Ground-state bootstrap of coupled anharmonic modes

On the whole of ℝ², with ħ = 1, H = ½(p_x² + p_y²) + V and
  V = 2x² + x⁴ + 2y² + 0.25y⁴ − 2x²y − 0.5xy².
Bound the ground energy E₀ on both sides.

Bounds, including derived ones, are rounded outwards (lower ones down, upper ones up). Widths and growth factors come from the printed numbers, and keep two significant digits.

The partial derivatives of V are
  V_x = 4x³ − 4xy − 0.5y² + 4x
  V_y = y³ − 2x² − xy + 4y
Stationarity, ⟨[H, O]⟩ = 0, gives
  O = xp_x: ⟨p_x²⟩ = 4⟨x⁴⟩ − 4⟨x²y⟩ − 0.5⟨xy²⟩ + 4⟨x²⟩
  O = yp_y: ⟨p_y²⟩ = ⟨y⁴⟩ − 2⟨x²y⟩ − ⟨xy²⟩ + 4⟨y²⟩
  O = p_x: 4⟨x³⟩ − 4⟨xy⟩ − 0.5⟨y²⟩ + 4⟨x⟩ = 0
  O = p_y: ⟨y³⟩ − 2⟨x²⟩ − ⟨xy⟩ + 4⟨y⟩ = 0
So E₀ = ⟨ε⟩, with ε = 3x⁴ + 0.75y⁴ − 5x²y − 1.25xy² + 4x² + 4y².

Every state has ⟨O†O⟩ ≥ 0, and the ground state also has ⟨O†[H, O]⟩ ≥ 0, as O cannot lower its energy. For O = ∂_x + W, with a polynomial W, these are ⟨P⟩ ≥ 0 and ⟨N⟩ ≥ 0, where
  P = xV_x + W² − W_x, N = ½V_xx − 2WV_x + 0.5|∇W|², and likewise in the other variables.

From below:
  O = ∂_x + 2.1x − 0.2y²: P₁ = 4x⁴ + 0.04y⁴ − 4x²y − 1.34xy² + 8.41x² − 2.1
  O = ∂_y + 2y − 0.9x²: P₂ = 0.81x⁴ + y⁴ − 5.6x²y − xy² + 8y² − 2
  ε − 0.5P₁ − 0.5P₂ = 0.595x⁴ + 0.23y⁴ − 0.2x²y − 0.08xy² − 0.205x² + 2.05
This equals 2.01 + vᵀGv, where the positive pivots of G's Gaussian elimination show that it is a sum of squares:
  v = (y², xy, x², y, 1), G = [0.23, 0, −0.04, 0, −0.039; 0, 0.08, 0, −0.04, 0; −0.04, 0, 0.595, −0.1, −0.1025; 0, −0.04, −0.1, 0.078, 0; −0.039, 0, −0.1025, 0, 0.04], pivots ≈ 0.23, 0.080, 0.59, 0.041, 0.0047
Hence E₀ ≥ 2.01.

From above:
  O = ∂_x + 2.8x + 0.1y: N₃ = −22.4x⁴ − 0.8x³y + 22.4x²y + 3.6xy² + 0.1y³ − 16.4x² − 0.8xy − 2y + 5.925
  O = ∂_y + 0.1x + 2.3y: N₄ = −0.2xy³ − 4.6y⁴ + 0.4x³ + 9.4x²y + 4.6xy² − 0.8xy − 16.9y² − 0.5x + 4.65
  −ε − 0.21N₃ − 0.25N₄ − 0.03V_x − 0.01V_y = 1.704x⁴ + 0.168x³y + 0.05xy³ + 0.4y⁴ − 0.22x³ − 2.054x²y − 0.656xy² − 0.031y³ − 0.536x² + 0.498xy + 0.24y² + 0.005x + 0.38y − 2.40675
This equals −2.6 + vᵀGv:
  v = (y², xy, x², y, x, 1), G = [0.4, 0.025, −0.25, −0.0155, −0.09, −0.079; 0.025, 0.5, 0.084, −0.238, −0.35, 0.04; −0.25, 0.084, 1.704, −0.677, −0.11, −0.42; −0.0155, −0.238, −0.677, 0.398, 0.209, 0.19; −0.09, −0.35, −0.11, 0.209, 0.304, 0.0025; −0.079, 0.04, −0.42, 0.19, 0.0025, 0.19325], pivots ≈ 0.40, 0.50, 1.5, 0.017, 0.040, 0.014
Hence E₀ ≤ 2.6.

Give weight 1 to x and y and weight 2 to each momentum. Both conditions, for all O up to a total weight, and stationarity, for products of two such O, form a semidefinite program in the moments. Its least and greatest ⟨H⟩ bound E₀, and its duals are checked exactly. The width between the bounds is relative to the zero-point energy, E₀ − min V ≈ 2.15.

constraints | free moments | lower | upper | width | seconds
⟨V⟩ with position moments only | 14 | −0.0001 | none | — | 0.008
weight 2, without ⟨O†[H, O]⟩ ≥ 0 | 11 | 2.04 | none | — | 0.01
weight 2 (8 operators) | 17 | 2.04 | 2.38 | 0.16 | 0.02
weight 3 (16 operators) | 35 | 2.15405 | 2.1585 | 0.0021 | 0.06
weight 4 (30 operators) | 52 | 2.15452359 | 2.154542 | 8.6×10⁻⁶ | 0.3
weight 5 (50 operators) | 85 | 2.15452440 | 2.15452442 | 9.3×10⁻⁹ | 2

Trial states give E₀ ≤ 2.166 (Hartree product) and E₀ ≤ 2.15452441 (44 oscillator states a variable). The bootstrap's upper bound passes the first at weight 3.

With constraints left out at weight 3, each bound's distance from the opposite end of the best interval, [2.15452440, 2.15452441], grows by the factor in brackets:

restriction | lower | upper
momenta appear in no product | 2.1512 (×7.0) | 2.33 (×44)
⟨O†[H, O]⟩ ≥ 0 only to weight 2, stationarity kept | 2.04 (×240) | 2.38 (×57)
⟨O†O⟩ only to weight 2 | 2.04 (×240) | 2.34 (×47)
no O of weight 3 acts on x | 2.073 (×170) | 2.32 (×42)
no O of weight 3 acts on y | 2.125 (×62) | 2.225 (×18)

The same constraints bound other means. The further columns are uncertified.

mean of | certified at weight 3 | a loose optimum at weight 2, without ⟨O†[H, O]⟩ ≥ 0 | Hartree product state
x | [0.0225, 0.0240] | 0.023 | 0.020
y | [0.0901, 0.0912] | 0.10 | 0.088
x² | [0.2083, 0.2101] | 0.24 | 0.21
y² | [0.2423, 0.2436] | 0.25 | 0.24
xy | [0.0068, 0.0079] | 0.0076 | 0.0018
x⁴ | [0.1253, 0.1290] | 0.056 | 0.12
p_x² | [1.2158, 1.2223] | 1.07 | 1.23

The covariance of x and y is in [0.0046, 0.0059], so they are correlated. The variance of y is at least 0.233, so the dipole sum rule makes its polarizability at least 4 × 0.233² ≥ 0.217. The harmonic approximation min V + ½Σω, with min V ≈ 0 and ω ≈ 2, 2, gives 2, which is provably too low.